Three proposed lower bounds for masses 3, 1 and 1 and charges −1, −1/2 and 8

In the 3D continuum (ħ = 1), three particles with masses 3, 1 and 1 and charges −1, −1/2 and 8 have
H = p₁²/6 + p₂²/2 + p₃²/2 + 1/(2r₁₂) − 8/r₁₃ − 4/r₂₃.
E is the bottom of the spectrum at zero total momentum, with no exchange symmetry imposed.
Test these claims.
(a) p₃² = (p₁ + p₂)² ≤ 2p₁² + 2p₂² decouples the particles, with masses 3/7 and 1/3. Dropping the repulsion, E ≥ −(3/7)·8²/2 − (1/3)·4²/2.
(b) With reduced masses the bare state is exp(−6r₁₃ − 2r₂₃), where ⟨r₁₂⟩ = 205/256. Bazley's projection gives E ≥ −28 + min((1/2)/(205/256), 3).
(c) Particle 1 has at least −24, and screens particle 2's attraction from 4 to 7/2, so E ≥ −24 − (1/2)·(7/2)²/2.

Final and intermediate bounds are rounded outwards (lower ones down, upper ones up) unless marked otherwise, with their coefficients rounded in the safe direction. The gap comes from the printed bounds.

1. A trial state. Any state's mean energy bounds E from above. Put r₁₂ = x + y, r₁₃ = x + z, r₂₃ = y + z, with volume r₁₂r₁₃r₂₃ dx dy dz. For the weight exp(−αx − βy − γz), let Π = αβγ. In units of 1/Π³, the overlap (the integral of 1) is 2(α + β + γ)(αβ + αγ + βγ) − 4Π, and the integral of 1/r₁₂ is 2α²β² + (α + β + γ)Π. By parts, ψ = e^(−F) has ⟨p²⟩ = ⟨∇²F⟩/2. Take ψ = exp(−3r₁₂/2 − 7r₁₃ − 3r₂₃/2).
ψ² has (α, β, γ) = (17, 6, 17), Π = 1734 and overlap 2·40·493 − 4·1734 = 32504. 1/r₁₂ gives 2·102² + 69360 = 90168, 1/r₁₃ gives 2·289² + 69360 = 236402 and 1/r₂₃ gives 2·102² + 69360 = 90168.
Then p₁² gives (3/2)·90168 + 7·236402 = 1790066, p₂² gives (3/2)·90168 + (3/2)·90168 = 270504 and p₃² gives 7·236402 + (3/2)·90168 = 1790066. The kinetic energy is (1/6)·1790066 + (1/2)·270504 + (1/2)·1790066 = 3985888/3 and the net attraction is −(1/2)·90168 + 8·236402 + 4·90168 = 2206804.
Multiplying the exponents by λ gives ⟨H⟩ ≤ 40.8759λ² − 67.8933λ. At λ ≈ 0.8305, E ≤ −67.8933²/(4·40.8759) ≤ −28.192.

2. A bound that holds. Since p₃² = (p₁ + p₂)² = p₁²/3 − p₂²/2 + (3/2)((2/3)p₁ + p₂)², the kinetic energy is at least that of masses 3/2 and 2 around a fixed centre. Without 1/(2r₁₂) the ground state is exp(−12r₁₃ − 8r₂₃), at −48 − 16 = −64, and the next level is 12 higher. The bare ground state has ⟨r₁₂⟩ = 3/24 + 3/16 − (3·12² + 7·12·8 + 3·8²)/(2·20³) = 0.2315, so by Cauchy–Schwarz 1/(2r₁₂) is at least (1/2)/0.2315 times its projector. That lifts this one state and leaves the next level where it is.
E ≥ −64 + min((1/2)/0.2315, 12) = −28632/463 ≥ −61.841.

3. The claims.
(a) comes to −16.381 (rounded down), and is false: the trial state lies at least 11.811 below it. That raises the kinetic energy, where a lower bound has to lower it.
(b) comes to −27.376 (rounded down), and is false: the trial state lies at least 0.816 below it. That state isn't an eigenfunction without repulsion. The term p₁·p₂ takes both signs, and a correlated state can make it negative.
(c) comes to −27.063 (rounded down), and is false: the trial state lies at least 1.129 below it. By Newton's theorem 1/(2r₂₃) is the most that a spherical cloud can repel, so this is an upper bound.

Result: −61.841 ≤ E ≤ −28.192. The gap is 119% of the trial state's total binding, 28.192.